Classical Heisenberg spins on the checkerboard lattice, with J₁, J₂ and J₂′

The infinite checkerboard lattice consists of the integer points (x, y) with x + y odd, with metric R² = x² + y². Only symmetries that also keep the grid of points with x and y both even count. Each site has a classical unit vector S in three dimensions, and H = Σ J Sᵢ·Sⱼ, counting each pair once, with couplings labelled by symmetry class.

class | R² | example | pairs per site
1 | 2 | (1,0) to (0,1) | 2
2 | 4 | (−1,0) to (1,0) | 1
2′ | 4 | (0,1) to (2,1) | 1

Bound the ground-state energy per site, E₀, for (J₁, J₂, J₂′) = (−3, 2, −1), (2, 1, 1), (−10, 9, 6) and (4, 3, 1).

The Luttinger–Tisza method relaxes |S| = 1 on every site to ⟨|S|²⟩ = 1 on average. The energy is then a quadratic form in Fourier modes, so E₀ ≥ min λ(k), where λ is the lowest eigenvalue of Λ = ½ Σ J e^(ik·r), summed over the separations r from one sublattice to another. Here k·r = ux + vy, and the sublattices are those of (0,1) and (1,0). The nonzero upper entries are
Λ₁₁ = J₂ cos 2v + J₂′ cos 2u
Λ₁₂ = 2J₁ cos u cos v
Λ₂₂ = J₂ cos 2u + J₂′ cos 2v

Symmetric points of the zone, with some exact eigenvalues, are:
k₁ = (0°, 0°): J₂ + J₂′ − 2J₁, 2J₁ + J₂ + J₂′
k₂ = (90°, 0°): J₂ − J₂′, J₂′ − J₂
k₃ = (90°, 90°): −J₂ − J₂′ (×2)

For (−3, 2, −1), in terms of each class's mean C = ⟨Sᵢ·Sⱼ⟩, the energy per site is E = −6C₁ + 2C₂ − C₂′ ≥ −9. A squared sum of the spins a, b, c, … of a cluster is never negative, and averaging it over the cluster's symmetry images constrains these means. Brackets give the classes of its pairs.
On the square a (0,−1), b (−1,0), c (1,0), d (0,1) [ab, ac, bd, cd in class 1; ad, bc in 2], ⟨|b + c − a − d|²⟩ = 4 − 8C₁ + 4C₂, so L₁ = 1 − 2C₁ + C₂ ≥ 0. So E + 5 = 2L₁ + 2(1 − C₁) + (1 − C₂′) ≥ 0.
In floating point, λ = −5, −3, −1 at the symmetric points. The least found is −5, at k₁.
Collinear spins at azimuth k·r + φ on the site at r (one φ for each sublattice), with k = (0°, 0°), φ = (0°, 0°), all at polar angle 90° (as whenever none is given), have C = (1, 1, 1) and E = −5. So E₀ = −5. Relative to the size of the upper bound, the gaps were 80% (bonds) and 0 (squares).

For (2, 1, 1), E = 4C₁ + C₂ + C₂′ ≥ −6.
On the square a (1,0), b (0,1), c (2,1), d (1,2) [ab, ac, bd, cd in 1; ad, bc in 2′], ⟨|a + b + c + d|²⟩ = 4 + 8C₁ + 4C₂′, so L₂ = 1 + 2C₁ + C₂′ ≥ 0.
On the sites of L₁, ⟨|a + b + c + d|²⟩ = 4 + 8C₁ + 4C₂, so L₃ = 1 + 2C₁ + C₂ ≥ 0. So E + 2 = L₂ + L₃ ≥ 0.
Here λ = −2, 0, −2 at the symmetric points. The least found is −2, at k₁ and k₃.
Collinear spins with k = (0°, 180°), φ = (0°, 0°) have C = (−1, 1, 1) and E = −2. So E₀ = −2. The gaps were 200% (bonds) and 0 (squares). The lower bound used only ⟨|S|²⟩ = 1, so it holds for every mode. The uniform mode has eigenvalue 6, so at magnetization M, E ≥ −2 + 8M², and a field h ≥ 16, which adds −hM, saturates the spins.

For (−10, 9, 6), E = −20C₁ + 9C₂ + 6C₂′ ≥ −35.
On the sites of L₂, ⟨|a − b − c + d|²⟩ = 4 − 8C₁ + 4C₂′, so L₄ = 1 − 2C₁ + C₂′ ≥ 0. So E + 15 = 9L₁ + L₄ + 5(1 + C₂′) ≥ 0.
Here λ = −5, −3, −15 at the symmetric points. The least found is −15, at k₃.
Collinear spins with k = (90°, 90°), φ = (0°, 180°) have C = (0, −1, −1) and E = −15. So E₀ = −15. The gaps were 133% (bonds) and 0 (squares).

For (4, 3, 1), E = 8C₁ + 3C₂ + C₂′ ≥ −12. Better, E + 4 = L₂ + 3L₃ ≥ 0.
Here λ = −4, −2, −4 at the symmetric points. The least found is −4, at k₁ and k₃.
Collinear spins with k = (0°, 180°), φ = (0°, 0°) have C = (−1, 1, 1) and E = −4. So E₀ = −4. The gaps were 200% (bonds) and 0 (squares).